Delsarte–Yudin bounds for 91 particles on the sphere S² with the logarithmic repulsion −ln r

N = 91 classical particles lie on the unit sphere in ℝ³, and r is the chord between two. The energy E sums −ln r over all 4095 pairs, and E₀ is its minimum.

Bounds are rounded outwards (lower ones down, upper ones up). Gaps come from the printed bounds, and shares of the gap are rounded so that they add up.

With t = x·y = 1 − r²/2, a pair has f(t) = −½ ln(2 − 2t). The zonal polynomials of S² are P₁ = t, P₂ = (3t² − 1)/2, P₃ = (5t³ − 3t)/2, P₄ = (35t⁴ − 30t² + 3)/8, P₅ = (63t⁵ − 70t³ + 15t)/8, P₆ = (231t⁶ − 315t⁴ + 105t² − 5)/16, P₇ = (429t⁷ − 693t⁵ + 315t³ − 35t)/16, … By the addition theorem, each structure factor S_k = 1 + (2/91) Σ_pairs P_k(t) is a sum of squares. For h = Σ c_k P_k,
E = 4140.5 c₀ − 45.5 h(1) + Σ_pairs (f − h) + 45.5 Σ_(k≥1) c_k S_k,
so E₀ ≥ 4140.5 c₀ − 45.5 h(1) if h ≤ f and c₁, c₂, … ≥ 0.

Where should h touch f? The uniform moments are ⟨t^j⟩ = 0, 1/3, 0, 1/5, 0, 1/7, 0, 1/9, 0, … If S₁ to S_m vanished, a particle's 90 partners would have Σ t^j = 91⟨t^j⟩ − 1 = −1, 88/3, −1, 86/5, −1, 12, −1, 82/9, −1, … up to j = m. Rule m, the Gauss or Radau quadrature for these sums, puts w partners at each root t of a polynomial. As f's derivatives are nonnegative, its Hermite interpolant there is an h ≤ f. Each has c_k ≥ 0, and proves E₀ ≥ 45.5 Σ w f. The last column is the rule's own 1 + Σ w P_(m+1)(t), which no real configuration can make negative. The table skips some m, and its entries are calculated from the unrounded t and w.
m | polynomial | t (w) | f(t) | lower bound | S_(m+1)
1 | 90t + 1 | −0.011 (90) | −0.3521 | −1442 | −44
2 | (t + 1)(267t − 85) | −1 (22.49), 0.318 (67.51) | −0.6931, −0.1550 | −1186 | −48
3 | 261t² + 6t − 85 | −0.582 (44.97), 0.559 (45.03) | −0.5760, 0.06312 | −1050 | −33
4 | (t + 1)(425t² − 158t − 85) | −1 (9.99), −0.298 (46.08), 0.670 (33.93) | −0.6931, −0.4771, 0.2080 | −994.3 | −36
6 | (t + 1)(2765t³ − 1065t² − 1185t + 213) | −1 (5.61), −0.581 (29.53), 0.166 (34.88), 0.800 (19.98) | −0.6931, −0.5756, −0.2560, 0.4591 | −939.4 | −29
7 | 2625t⁴ + 140t³ − 2190t² − 60t + 213 | −0.863 (15.61), −0.349 (29.26), 0.322 (29.28), 0.837 (15.85) | −0.6577, −0.4963, −0.1526, 0.5616 | −926.2 | −23
12 | (t + 1)(3003t⁶ − 990t⁵ − 3465t⁴ + 900t³ + 945t² − 150t − 35) | −1 (1.81), −0.857 (10.63), −0.549 (16.94), −0.138 (19.89), 0.296 (18.94), 0.668 (14.34), 0.909 (7.45) | −0.6931, −0.6561, −0.5654, −0.4110, −0.1709, 0.2046, 0.8543 | −906.44 | −16
16 | degree 9 | −1 (1.02), −0.919 (6.12), …, 0.482 (13.22), 0.741 (10.15), 0.920 (6) | −0.6931, −0.6724, …, −0.01762, 0.3294, 0.9187 | −904.846 | −1.1
17 | degree 9 | −0.986 (1.88), −0.900 (6.08), …, 0.484 (13.14), 0.742 (10.12), 0.920 (6) | −0.6896, −0.6674, …, −0.01608, 0.3301, 0.9189 | −904.842 | 17
At m = 18, the rule has a root outside (−1, 1). Rule 17 has S₁₉ = 6.8, S₂₀ = −10, S₂₁ = 2.0, S₂₂ = −1.8, S₂₃ = 0.93.

For an explicit h of degree 6, round the nodes to −1, −0.6, −0.6, 0.2, 0.2, 0.8, 0.8 (doubled where h is tangent). Calculated unrounded and shown to 4 decimals, f's divided differences are
order 0: −0.6931, −0.5816, −0.5816, −0.235, −0.235, 0.4581, 0.4581
order 1: 0.2789, 0.3125, 0.4332, 0.625, 1.1552, 2.5
order 2: 0.0839, 0.1509, 0.2397, 0.8837, 2.2413
order 3: 0.0558, 0.111, 0.46, 2.2625
order 4: 0.046, 0.2493, 1.2875
order 5: 0.1129, 0.7416
order 6: 0.3493
h = −0.6931 + 0.2789(t + 1) + 0.0839(t + 1)(t + 0.6) + 0.0558(t + 1)(t + 0.6)² + 0.046(t + 1)(t + 0.6)²(t − 0.2) + 0.1129(t + 1)(t + 0.6)²(t − 0.2)² + 0.3493(t + 1)(t + 0.6)²(t − 0.2)²(t − 0.8)
= −0.3495 + 0.5211t + 0.2591t² − 0.0335t³ − 0.0022t⁴ + 0.4622t⁵ + 0.3493t⁶
= −0.2137 + 0.6991 P₁ + 0.3378 P₂ + 0.192 P₃ + 0.1084 P₄ + 0.0587 P₅ + 0.0242 P₆.
Here f − h = (t + 1)(t + 0.6)²(t − 0.2)²(t − 0.8)² f⁽⁷⁾(ξ)/5040 ≥ 0, h(1) = 1.21 and E₀ ≥ −940.

Rule 17 violates S₂₀ ≥ 0. Linear programs go further, with h ≤ f proved in interval arithmetic.
degree | k > 17 held at S_k ≈ 0 | nearest shells t (w) with w ≥ 0.01, uncertified | lower bound | next S_k ≤ −0.002 (k ≤ 44) | seconds
20 | 20 | 0.486 (12.99), 0.742 (10.08), 0.92 (5.99) | −904.838 | S₂₁ = −5.4 | 0.1
21 | 19, 20, 21 | 0.489 (12.74), 0.743 (10.03), 0.921 (5.99) | −904.835 | S₂₂ = −7.3 | 0.1
22 | 19, 20, 21, 22 | 0.501 (11.66), 0.744 (9.87), 0.921 (5.97) | −904.825 | S₂₃ = −6.5 | 0.1
23 | 19, 20, 21, 22, 23 | 0.521 (9.47), 0.746 (9.68), 0.921 (5.95) | −904.816 | S₂₄ = −8.4 | 0.1
44 | 19, 20, 21, 22, 23, 24, 25, 26, 27, 28, 29, 33, 34, 38, 39, 40, 42, 43, 44 | 0.698 (5.41), 0.771 (5.49), 0.921 (5.83) | −904.775 | – | 0.3

The best of 1000 numerical descents has, numerically, the point group C2, 46 kinds of site and the Delaunay coordinations 5 (×12), 6 (×79), with t from −0.999 to 0.933. Its verified energy gives −904.775 ≤ E₀ ≤ −904.614. Random positions average −790.9, so the correlation energy (the amount that the upper bound saves) is 113.7. Relative to the correlation energy, the gap is 473% at degree 1, 247% at 2, 128% at 3, 79% at 4, 31% at 6, 19% at 7, 1.6% at 12, 0.20% at 16, 0.20% at 17, 0.20% at 20, 0.19% at 21, 0.19% at 22, 0.18% at 23 and 0.14% at 44.

Of the remaining gap of 0.161, Σ (f − h) supplies 43.5% (all shares are uncertified, and from unrounded values). Here the trial's pairs are assigned to the relaxed optimum's nearest shell in t, for the first 7 of 19:
r | partners, relaxed | partners, trial | share of gap
0.397 | 5.83 | 5.87 | 39.7%
0.677 | 5.49 | 5.65 | 2.7%
0.777 | 5.41 | 5.47 | 0.4%
1.007 | 9.83 | 9.65 | 0.3%
1.129 | 4.79 | 5.36 | 0.1%
1.280 | 5.31 | 4.37 | under 0.1%
1.320 | 7.06 | 7.58 | under 0.1%
The S_k supply 56.5%, with 28.6% from those that the next table leaves out. Forbidding P_k at degree 44 adds the last column to the relative gap. A 0 means zero within the solvers' tolerance.
k | c_k | relaxed S_k | trial S_k | share of gap | loss
1 | 0.734 | 0 | 0 | 0% | 1300%
2 | 0.390 | 0 | 1.4×10⁻⁶ | under 0.1% | 398%
12 | 0.00981 | 0 | 0.022 | 6.1% | 2.1%
14 | 0.00283 | 0 | 0.083 | 6.7% | 0.59%
15 | 0.00117 | 0 | 0.071 | 2.3% | 0.25%
16 | 0.000319 | 0 | 0.44 | 4.0% | 0.032%
17 | 0 | 5.0 | 6.8 | 0% | 0
18 | 0 | 10 | 5.6 | 0% | 0
19 | 0.000143 | 0 | 0.48 | 2.0% | 0.013%
20 | 0.000316 | 0 | 0.76 | 6.8% | 0.032%

No slack term can exceed the gap, so a ground state has every r ≥ 0.18 (by interval bounds on the last f − h; the trial's least is 0.366) and S₁ ≤ 0.161/(45.5c₁) ≤ 0.0049, or |Σx| ≤ 0.67.